Ground state of 21 particles with the logarithmic repulsion −ln r in a 2D Mexican-hat trap

21 identical classical particles move in 2 dimensions, each with the energy U = ρ⁴/4 − ρ²/2 at distance ρ from the centre. Each of the 210 pairs adds v = −ln r, with r the straight-line distance. Enclose the lowest energy E₀ over all configurations.

Bounds are rounded outwards (lower ones down, upper ones up). Gaps come from the printed bounds.

The tangent in r² at r = 2.79 gives v ≥ −0.52605 − 0.064234r² (rounded outwards). As Σ_pairs r² ≤ 21 Σρ², each particle is left with U − 1.348914ρ² ≥ −3.4185, and E₀ ≥ −182.3. A regular 21-gon at ρ = 1.92 has the distances 0.572, 1.132, 1.666, 2.163, 2.612, 3.002, 3.326, 3.575, 3.744, 3.829. Unrounded, they give v = 0.558053, −0.123862, −0.510494, −0.771565, −0.960064, −1.09936, −1.20163, −1.27384, −1.32008, −1.34267, with U = 1.5541862, so E₀ ≤ −136.317.

The best of 600 numerical descents (one mirror line), with its particles grouped by ρ, and with distances and energies from the unrounded positions:
particles | ρ | azimuths φ (°) | nearest r | ΣU | Σv within
4 | 1.46 to 1.48 | 33 119 205 307 | 0.69 to 0.7 | 0.3185 | −5.0451
17 | 1.94 to 2.04 | 0 20 47 67 86 106 132 152 171 191 218 238 256 275 295 321 341 | 0.63 to 0.7 | 33.1954 | −117.4677
Pairs between rows add −47.6756. The total, verified and rounded up, gives E₀ ≤ −136.6745.

Let K(x, x′) = Σ_m K_m(ρ, ρ′) cos m(φ − φ′). If each K_m is a positive semidefinite form in a few functions of ρ, then Σ_ij K, with i = j included, is a sum of squares. Subtracting it and sharing the one-body terms among the pairs gives E₀ ≥ 210 min [v − 2K(x, x′) + W(x) + W(x′)] with W = [U − K(x, x)]/20. With functions adapted to the trial configuration above, a semidefinite program picks K at sampled positions, and the minimum is then bounded rigorously on small cells, and far out by the growth of U. Its dual, the relaxed optimum, is a pair distribution that no configuration need have. The table gives its (uncertified) particle count and mean ρ in zones cut midway between the rows above. Gaps are relative to 21a|v′(a)| = 21.0, with a = 0.694 the median nearest distance.
functions for m = 0, 1, … | relaxed optimum | lower bound | gap | seconds
3 2 1 1 1 | 0.07 at 1.34, 20.93 at 1.92 | −146.45 | 47% | 4.1
4 3 2 2 1 1 1 | 0.02 at 1.24, 20.98 at 1.93 | −140.95 | 20% | 4.7
6 4 3 3 3 2 2 2 1 1 1 | 2.03 at 1.49, 18.97 at 1.95 | −137.513 | 4.0% | 5.1
7 6 5 5 4 4 4 3 3 2 2 2 2 1 1 1 | 3.44 at 1.48, 17.56 at 1.98 | −136.859 | 0.88% | 13
10 8 8 7 7 6 6 5 5 4 4 4 3 3 3 2 2 2 2 1 1 1 | 3.74 at 1.46, 17.26 at 1.99 | −136.7142 | 0.19% | 23

A harmonic costs nothing on a thin ring where its own sum vanishes. On the trial's largest row, the unrounded angles give Σ_ij cos m(φ − φ′) = 0.04, 0.03, 0.06, 2.44, 0.22, 0.06, 0.08, 1.21, 0.94, 0.23, 0.3, 2.94, 11.82, 1.72 for m = 1 to 14. Of the best kernel's gap of 0.0397 (with shares from unrounded values), 8% is the trial's Σ_ij K. Passing from sampled positions to whole cells loses 66%, and the rest is pairs above the minimum.

The number n of particles with ρ < 1.6875 is 4 in the trial and 3.74 in the best kernel's relaxed optimum. Once n is fixed, pairs with two, one or no particles there can have separate minima. For n = 4 a new kernel gives 6 × (−0.6506643) + 68 × (−0.6508041) + 136 × (−0.6510691) ≥ −136.7041. One more kernel is made for n = 0 to 3 together and one for n = 5 to 21 together (55 s in all), and each n takes the best bound from any kernel, the earlier ones included:
n | E, at least
0 to 1 | −136.6737
2 | −136.6880
3 | −136.7029
4 | −136.7041
5 | −136.6891
6 | −136.6654
7 to 21 | −136.6415
Bounds above −136.6745 rule out all but n = 2 to 5 for a ground state. In all, −136.7041 ≤ E₀ ≤ −136.6745, a gap of 0.14% against the tangent's 217%.